The bottom of a frustrated band on an infinite decorated chain of three sites per cell

The operator cᵢ† puts a particle on site i. H is the sum of h over all shifts of the site numbers by multiples of 3. Enclose the lowest one-particle energy E₀ for
  (a) h = (−c₁†c₂ − c₁†c₃ + 2c₁†c₄ − 2c₃†c₄ − 2c₃†c₅ + h.c.) + 2c₂†c₂
  (b) h = (c₁†c₂ − 2c₁†c₃ − 2c₁†c₄ + c₃†c₄ − c₃†c₅ + h.c.) − c₂†c₂ − c₃†c₃
  (c) h = (−c₁†c₂ − c₁†c₃ + 2c₁†c₄ − c₃†c₄ − c₃†c₅ + h.c.) + 2c₁†c₁
  (d) h = (−2c₁†c₂ + c₁†c₃ + 2c₁†c₄ + 2c₃†c₄ + 2c₃†c₅ + h.c.) − c₂†c₂

Bounds are rounded outwards (lower ones down, upper ones up). Percentages come from the rounded numbers as printed.

(a) For amplitudes that gain a phase z = exp(ik) per cell, H becomes
  [2z + 2z⁻¹, −1, −1 − 2z⁻¹]
  [−1, 2, −2z⁻¹]
  [−1 − 2z, −2z, 0]
Making every hopping negative can only lower E₀, as replacing ψ by |ψ| shows. The least ratio Hψ/ψ of any positive ψ is then a lower bound (Barta). With all hoppings negative and z = 1, (7, 2, 4) goes to (−42, −11, −25), so E₀ ≥ −25/4 = −6.25.

With the true signs, and x = cos k in [−1, 1], the leading minors of H + 4.6 are
  4x + 4.6 ≥ 0.6, least at x = −1
  26.4x + 29.36 ≥ 2.96, least at x = −1
  75.04x + 75.656 ≥ 0.616, least at x = −1
The last is never negative and the others are positive, so by Sylvester's criterion E₀ ≥ −4.6. But det(H + 4.5) = 71x + 68.625 is −2.375 at x = −1, so a level lies below −4.5.

Hence −4.6 ≤ E₀ ≤ −4.5, a gap of 1.9% of the upper bound's depth below the spectrum's mean (at 2/3). Numerically (uncertified) E₀ ≈ −4.5800, so the upper bound has 80% of the slack.

(b) Now H(z) is
  [−2z − 2z⁻¹, 1, −2 + z⁻¹]
  [1, −1, −z⁻¹]
  [−2 + z, −z, −1]
With all hoppings negative and z = 1, (3, 1, 2) goes to (−19, −6, −12), so E₀ ≥ −19/3 ≥ −6.34.

With the true signs, the leading minors of H + 4.5 are
  −4x + 4.5 ≥ 0.5, least at x = 1
  −14x + 14.75 ≥ 0.75, least at x = 1
  −27x + 27.625 ≥ 0.625, least at x = 1
So E₀ ≥ −4.5. But det(H + 4.4) = −24.64x + 24.064 is −0.576 at x = 1, so a level lies below −4.4.

Hence −4.5 ≤ E₀ ≤ −4.4, a gap of 2.7% of the upper bound's depth below the spectrum's mean (at −2/3). Numerically E₀ ≈ −4.4495, so the lower bound has 51% of the slack.

(c) Now H(z) is
  [2 + 2z + 2z⁻¹, −1, −1 − z⁻¹]
  [−1, 0, −z⁻¹]
  [−1 − z, −z, 0]
With all hoppings negative and z = 1, (9, 4, 6) goes to (−34, −15, −22), so E₀ ≥ −34/9 ≥ −3.78.

With the true signs, the leading minors of H + 2.5 are
  4x + 4.5 ≥ 0.5, least at x = −1
  10x + 10.25 ≥ 0.25, least at x = −1
  14x + 14.125 ≥ 0.125, least at x = −1
So E₀ ≥ −2.5. But det(H + 2.4) = 12.24x + 11.744 is −0.496 at x = −1, so a level lies below −2.4.

Hence −2.5 ≤ E₀ ≤ −2.4, a gap of 3.3% of the upper bound's depth below the spectrum's mean (at 2/3). Numerically E₀ ≈ −2.4812, so the upper bound has 81% of the slack.

(d) Now H(z) is
  [2z + 2z⁻¹, −2, 1 + 2z⁻¹]
  [−2, −1, 2z⁻¹]
  [1 + 2z, 2z, 0]
With all hoppings negative and z = 1, (5, 3, 3) goes to (−35, −19, −21), so E₀ ≥ −7.

With the true signs, the leading minors of H + 5.7 are
  4x + 5.7 ≥ 1.7, least at x = −1
  18.8x + 22.79 ≥ 3.99, least at x = −1
  64.36x + 67.603 ≥ 3.243, least at x = −1
So E₀ ≥ −5.7. But det(H + 5.6) = 60.64x + 60.456 is −0.184 at x = −1, so a level lies below −5.6.

Hence −5.7 ≤ E₀ ≤ −5.6, a gap of 1.9% of the upper bound's depth below the spectrum's mean (at −1/3). Numerically E₀ ≈ −5.6056, so the lower bound has 94% of the slack.